Temple's bound by hand for the lowest S level of charges −2, −3, +10 with masses 8, 1, 20

Particles 1, 2 and 3 have charges −2, −3, +10 and masses 8, 1, 20, and move in continuous space. With ħ = 1,
H = p₁²/16 + p₂²/2 + p₃²/40 − 20/r₁ − 30/r₂ + 6/r₁₂,
where r₁ and r₂ are measured from particle 3 and p₃ = −p₁ − p₂.
The S sector has L = 0 and even parity. Its continuum starts at E∞ = −1142.85714285…, the 1s energy of the pair (1, 3), whose reduced mass is 40/7. Enclose its lowest level E₁ with a single exponential, relative to the binding energy B = E∞ − E₁.

Bounds are rounded outwards (lower ones down, upper ones up). Gaps and the final percentages come from the printed numbers.

Removing the recoil. Particle 3's kinetic energy and a share of particle 1's attraction form a hydrogenic problem, so p₃²/40 − 5.71/r₁ ≥ −20 × 5.71²/2. That leaves an atom with a fixed centre:
H ≥ H′ = p₁²/16 + p₂²/2 − 14.29/r₁ − 30/r₂ + 6/r₁₂ − 326.041

The next level. Removing the positive term 6/r₁₂ lowers the first levels to −1592.85… (1s1s), −1255.35… (1s2s) and −1192.85… (1s3s). On 1s1s and 1s2s, r₁₂ has the matrix D ≈ [0.05216, −0.01819; −0.01819, 0.2006], and by Cauchy–Schwarz 1/r₁₂ is at least the operator that is D⁻¹ on them and 0 elsewhere (Bazley's projection). Adding 6D⁻¹ to their energies gives [−1474.06, 10.77; 10.77, −1224.46], with eigenvalues −1474.5 and −1224.0. 1s3s and the higher states stay put, so, rounding down, E₂ ≥ −1224. With no level in between, (H − E₁)(H + 1224) ≥ 0, which is Temple's E₁ ≥ ⟨H⟩ − σ²/(−1224 − ⟨H⟩) for a state with ⟨H⟩ < −1224 and variance σ².

An uncorrelated function. Take φ = exp(−114r₁ − 25r₂), with θᵢ the angle at particle i:
Hφ/φ = −1465.275 − 0.05/r₁ − 3.75/r₂ + 6/r₁₂ − 142.5 cos θ₃.
Here ⟨1/r₁⟩ = 114, ⟨1/r₂⟩ = 25, ⟨1/r₁₂⟩ ≈ 23.5280 and ⟨cos θ₃⟩ = 0, so ⟨H⟩ ≈ −1465.275 − 5.700 − 93.750 + 141.168 = −1423.557, which rounds up to −1423.5. Also ⟨1/r₁₂²⟩ ≈ 1022.84, ⟨1/r₁²⟩ = 25992, ⟨1/(r₁r₁₂)⟩ ≈ 2757.81, ⟨1/r₂²⟩ = 1250, ⟨1/(r₂r₁₂)⟩ ≈ 932.987, ⟨cos² θ₃⟩ = 1/3 and ⟨cos θ₃/r₁₂⟩ ≈ 3.02444. The covariances of 1/r₁, 1/r₂, 1/r₁₂ and cos θ₃ are
[13000, 0, 75.62, 0; 0, 625.0, 344.8, 0; 75.62, 344.8, 469.3, 3.024; 0, 0, 3.024, 0.3333].
Weighted by the coefficients in Hφ/φ, the diagonal gives 32.5 + 8789.1 + 16894.8 + 6768.1 and the cross terms −20732.4, so σ² ≈ 11752. Subtracting 11752/199.5 gives −1482.5 ≤ E₁ ≤ −1423.5.

A correlated function. Take φ = exp(−114r₁ − 26r₂ + 1.6r₁₂):
Hφ/φ = −1493.49 − 0.05/r₁ − 2.7/r₂ + 4.2/r₁₂ + 22.8 cos θ₁ + 41.6 cos θ₂ − 148.2 cos θ₃.
Here ⟨1/r₁⟩ ≈ 113.66, ⟨1/r₂⟩ ≈ 24.491, ⟨1/r₁₂⟩ ≈ 22.924, ⟨cos θ₁⟩ ≈ 0.21512, ⟨cos θ₂⟩ ≈ 0.94321 and ⟨cos θ₃⟩ ≈ −0.013238, so ⟨H⟩ ≈ −1493.49 − 5.68 − 66.13 + 96.28 + 4.90 + 39.24 + 1.96 = −1422.92, which rounds up to −1422.9. The covariances of 1/r₁, 1/r₂, 1/r₁₂, cos θ₁, cos θ₂ and cos θ₃ are
[12940, −4.662, 75.76, −7.794, 2.914, 0.4796; −4.662, 606.1, 332.2, 2.914, −1.959, 0.02749; 75.76, 332.2, 442.3, −0.3650, −1.600, 2.914; −7.794, 2.914, −0.3650, 0.3204, −0.01404, −0.2998; 2.914, −1.959, −1.600, −0.01404, 0.02215, −0.01718; 0.4796, 0.02749, 2.914, −0.2998, −0.01718, 0.3327].
Weighted by the coefficients in Hφ/φ, the diagonal gives 32 + 4418 + 7802 + 167 + 38 + 7307 and the cross terms −9497, so σ² ≈ 10270. Subtracting 10270/198.9 gives −1474.6 ≤ E₁ ≤ −1422.9.

For scale, a separate calculation with 91 Hylleraas terms gives −1426.4096 ≤ E₁ ≤ −1426.3996, whose upper end gives B ≈ 284. These are several choices of exp(−αr₁ − βr₂ + γr₁₂), some tuned on a coarse grid:
choice | α, β, γ | E₁ ≤ | σ² | E₁ ≥ | gap/B
hydrogenic | 800/7, 200/7, 0 | −1412.3 | 22740 | −1534 | 0.43
tuned for ⟨H⟩ at γ = 0 | 113.5, 23.5, 0 | −1424.4 | 12450 | −1486.6 | 0.22
tuned for Temple at γ = 0 | 114, 25, 0 | −1423.5 | 11752 | −1482.5 | 0.21
tuned for ⟨H⟩ | 113.5, 22.5, −1.4 | −1424.9 | 16380 | −1506.5 | 0.29
tuned for Temple | 114, 26, 1.6 | −1422.9 | 10270 | −1474.6 | 0.18
exact cusps | 800/7, 200/7, 16/3 | −1417.8 | 19050 | −1516.1 | 0.35

One more term, ψ = (1 + t f) exp(−114r₁ − 26r₂ + 1.6r₁₂), with t chosen for the lower bound:
f | t | E₁ ≤ | σ² | E₁ ≥ | gap/B
r₁₂² | −18 | −1418.8 | 9234 | −1466.3 | 0.17
r₁r₂ cos θ₃ | 78 | −1425.6 | 4380 | −1447.4 | 0.077
(r₁ − r₂)² | 8.9 | −1423.2 | 9590 | −1471.4 | 0.17
r₂² | 43 | −1415.2 | 9510 | −1465.0 | 0.18
The table leaves out f = r₁₂, r₁r₂, r₁, r₂ and (r₁₂ − r₂), each of which removes under 3% of the lower bound's error. For f = r₁r₂ cos θ₃, in Lehmann's form, E₁ ≥ −1224 + ‖(H + 1224)ψ‖²/⟨ψ|H + 1224|ψ⟩ ≈ −1224 − (49835 − 122.50t + 0.78541t²)/(198.91 + 0.073436t − 4.8282e-4t²), which at t = 78 is at least −1447.4.

Measured from −1426.3996, that function's upper bound is 0.28% of B higher and its lower bound 7.4% lower, against 59% without repulsion. Bazley's small matrix itself gives E₁ ≥ −1475, which is 17% lower.